Ternary alloy on the kagome bilayer: how to share the energy among clusters

The infinite kagome bilayer consists of the integer points (x, y, z) with z = 0 or 1, and x and y not both even, with metric R² = x² + xy + y² + z². Each site holds an atom X, Y or Z. An X or Y has the energy −μ, and a pair of them has V, labelled by its symmetry class and species. Z has no energy.

class | R² | example | pairs per site
1 | 1 | (1,0,0) to (0,1,0), Δz = 0 | 2
1′ | 1 | (1,0,0) to (1,0,1), Δz = ±1 | 1/2

Bound the ground-state energy per site, E₀, for (V₁_XX, V₁_YY, V₁_XY, V₁′_XX, V₁′_YY, V₁′_XY, μ_X, μ_Y) = (8, 9, −4, 4, 2, 5, 9, 10), (10, 7, 4, −4, 7, 1, 9, 9) and (6, 4, 2, 4, 4, 3, 9, 10).

With θ and P the fractions of sites and of ordered pairs that hold those species, the energy per site is E = 2V₁_XX P₁_XX + 2V₁_YY P₁_YY + 4V₁_XY P₁_XY + (1/2)V₁′_XX P₁′_XX + (1/2)V₁′_YY P₁′_YY + V₁′_XY P₁′_XY − μ_X θ_X − μ_Y θ_Y. If a cluster's energy ε averages to E over its symmetry images, then E₀ ≥ min ε. Equal shares divide each coefficient by the number of such terms in the cluster. Optimized shares, from a linear program, move weight between terms that are congruent under the lattice's symmetries. Consistent marginals also allow differences of congruent products that are not in H, which average to zero too. Every bound is checked exactly on all states. The clusters need not be nested, and a site's letter also stands for its value.

sites | cluster | terms in θ_X, θ_Y, P₁_XX, P₁_YY, P₁_XY, P₁′_XX, P₁′_YY, P₁′_XY | states up to symmetry
4 | a (1,0,0), b (0,1,0), c (1,0,1), d (0,1,1) | 4, 4, 2, 2, 4, 2, 2, 4 | 27
6 | a (1,0,0), b (0,1,0), c (1,1,0), d (1,0,1), e (0,1,1), f (1,1,1) | 6, 6, 6, 6, 12, 3, 3, 6 | 92
8 | a (1,0,0), b (0,1,0), c (2,1,0), d (1,2,0), e (1,0,1), f (0,1,1), g (2,1,1), k (1,2,1) | 8, 8, 4, 4, 8, 4, 4, 8 | 891

The 4-site cluster can be checked by hand. The table below lists its states up to symmetry, with their sums of the terms in θ_X, θ_Y, P₁_XX, P₁_YY, P₁_XY, P₁′_XX, P₁′_YY, P₁′_XY, and their energies.
For (8, 9, −4, 4, 2, 5, 9, 10), equal shares for (θ_X, θ_Y, P₁_XX, P₁_YY, P₁_XY, P₁′_XX, P₁′_YY, P₁′_XY) are (−9/4, −5/2, 8, 9, −4, 1, 1/2, 5/4), which gives ε₁ ≥ −16.
For (10, 7, 4, −4, 7, 1, 9, 9), equal shares are (−9/4, −9/4, 10, 7, 4, −1, 7/4, 1/4), which gives ε₂ ≥ −11/2.
For (6, 4, 2, 4, 4, 3, 9, 10), equal shares are (−9/4, −5/2, 6, 4, 2, 1, 1, 3/4), which gives ε₃ ≥ −5.

abcd | sums of its terms | 4ε₁ | 4ε₂ | 4ε₃
ZZZZ | 0, 0, 0, 0, 0, 0, 0, 0 | 0 | 0 | 0
ZZZX | 1, 0, 0, 0, 0, 0, 0, 0 | −9 | −9 | −9
ZZZY | 0, 1, 0, 0, 0, 0, 0, 0 | −10 | −9 | −10
ZZXX | 2, 0, 1, 0, 0, 0, 0, 0 | 14 | 22 | 6
ZZXY | 1, 1, 0, 0, 1, 0, 0, 0 | −35 | −2 | −11
ZZYY | 0, 2, 0, 1, 0, 0, 0, 0 | 16 | 10 | −4
ZXZX | 2, 0, 0, 0, 0, 1, 0, 0 | −14 | −22 | −14
ZXZY | 1, 1, 0, 0, 0, 0, 0, 1 | −14 | −17 | −16
ZXXZ | 2, 0, 0, 0, 0, 0, 0, 0 | −18 | −18 | −18
ZXXX | 3, 0, 1, 0, 0, 1, 0, 0 | 9 | 9 | 1
ZXXY | 2, 1, 0, 0, 1, 0, 0, 1 | −39 | −10 | −17
ZXYZ | 1, 1, 0, 0, 0, 0, 0, 0 | −19 | −18 | −19
ZXYX | 2, 1, 0, 0, 1, 1, 0, 0 | −40 | −15 | −16
ZXYY | 1, 2, 0, 1, 0, 0, 0, 1 | 12 | 2 | −10
ZYZY | 0, 2, 0, 0, 0, 0, 1, 0 | −18 | −11 | −16
ZYXX | 2, 1, 1, 0, 0, 0, 0, 1 | 9 | 14 | −1
ZYXY | 1, 2, 0, 0, 1, 0, 1, 0 | −43 | −4 | −17
ZYYZ | 0, 2, 0, 0, 0, 0, 0, 0 | −20 | −18 | −20
ZYYX | 1, 2, 0, 0, 1, 0, 0, 1 | −40 | −10 | −18
ZYYY | 0, 3, 0, 1, 0, 0, 1, 0 | 8 | 8 | −10
XXXX | 4, 0, 2, 0, 0, 2, 0, 0 | 36 | 36 | 20
XXXY | 3, 1, 1, 0, 1, 1, 0, 1 | −12 | 17 | 2
XXYY | 2, 2, 1, 1, 0, 0, 0, 2 | 40 | 34 | 8
XYXY | 2, 2, 0, 0, 2, 1, 1, 0 | −64 | −1 | −14
XYYX | 2, 2, 0, 0, 2, 0, 0, 2 | −60 | −2 | −16
XYYY | 1, 3, 0, 1, 1, 0, 1, 1 | −12 | 16 | −8
YYYY | 0, 4, 0, 2, 0, 0, 2, 0 | 36 | 34 | 0

For (8, 9, −4, 4, 2, 5, 9, 10), take species Y at (1,0,0), (1,0,1); species X at (0,1,0), (1,1,1); otherwise species Z, with periods (2,0,0), (0,2,0) (6-site cell). Its moments (θ_X, θ_Y, P₁_XX, P₁_YY, P₁_XY, P₁′_XX, P₁′_YY, P₁′_XY) are (1/3, 1/3, 0, 0, 1/6, 0, 1/3, 0), so E₀ ≤ −26/3. The table gives a lowest state of each cluster under equal shares, and its lower bounds. Gaps, in brackets, are relative to the ordering energy (a uniformly random configuration’s energy minus this one’s), −31/9 + 26/3 = 47/9. Optimized shares and consistent marginals gain nothing on these clusters.

sites | lowest state | equal
4 | XYXY | −16 (140%)
6 | ZXYXZY | −26/3
8 | XYXYXYXY | −16 (140%)

So E₀ = −26/3.

For (10, 7, 4, −4, 7, 1, 9, 9), take species Y at (1,1,0), (1,0,1); species X at (0,1,0), (0,1,1); otherwise species Z, with periods (2,0,0), (0,2,0) (6-site cell). Its moments are (1/3, 1/3, 0, 0, 1/6, 1/3, 0, 0), so E₀ ≤ −4. Gaps, in brackets, are relative to the ordering energy, −1/6 + 4 = 23/6. Optimized shares and consistent marginals gain nothing on these clusters.

sites | lowest state | equal
4 | ZXZX | −11/2 (39%)
6 | ZXYYXZ | −4
8 | ZXZXZXZX | −11/2 (39%)

So E₀ = −4.

For (6, 4, 2, 4, 4, 3, 9, 10), take species Y at (1,1,0), (0,1,1); species X at (0,1,0), (1,0,1); otherwise species Z, with periods (2,0,0), (0,2,0) (6-site cell). Its moments are (1/3, 1/3, 0, 0, 1/6, 0, 0, 1/6), so E₀ ≤ −9/2. Gaps, in brackets, are relative to the ordering energy, −22/9 + 9/2 = 37/18. Optimized shares and consistent marginals gain nothing on these clusters.

sites | lowest state | equal
4 | ZYYZ | −5 (24%)
6 | ZXYXYZ | −9/2
8 | ZYZYYZYZ | −5 (24%)

So E₀ = −9/2.

The linear programs for the two largest clusters took 0.05 s on 6 sites and 0.2 s on 8 sites.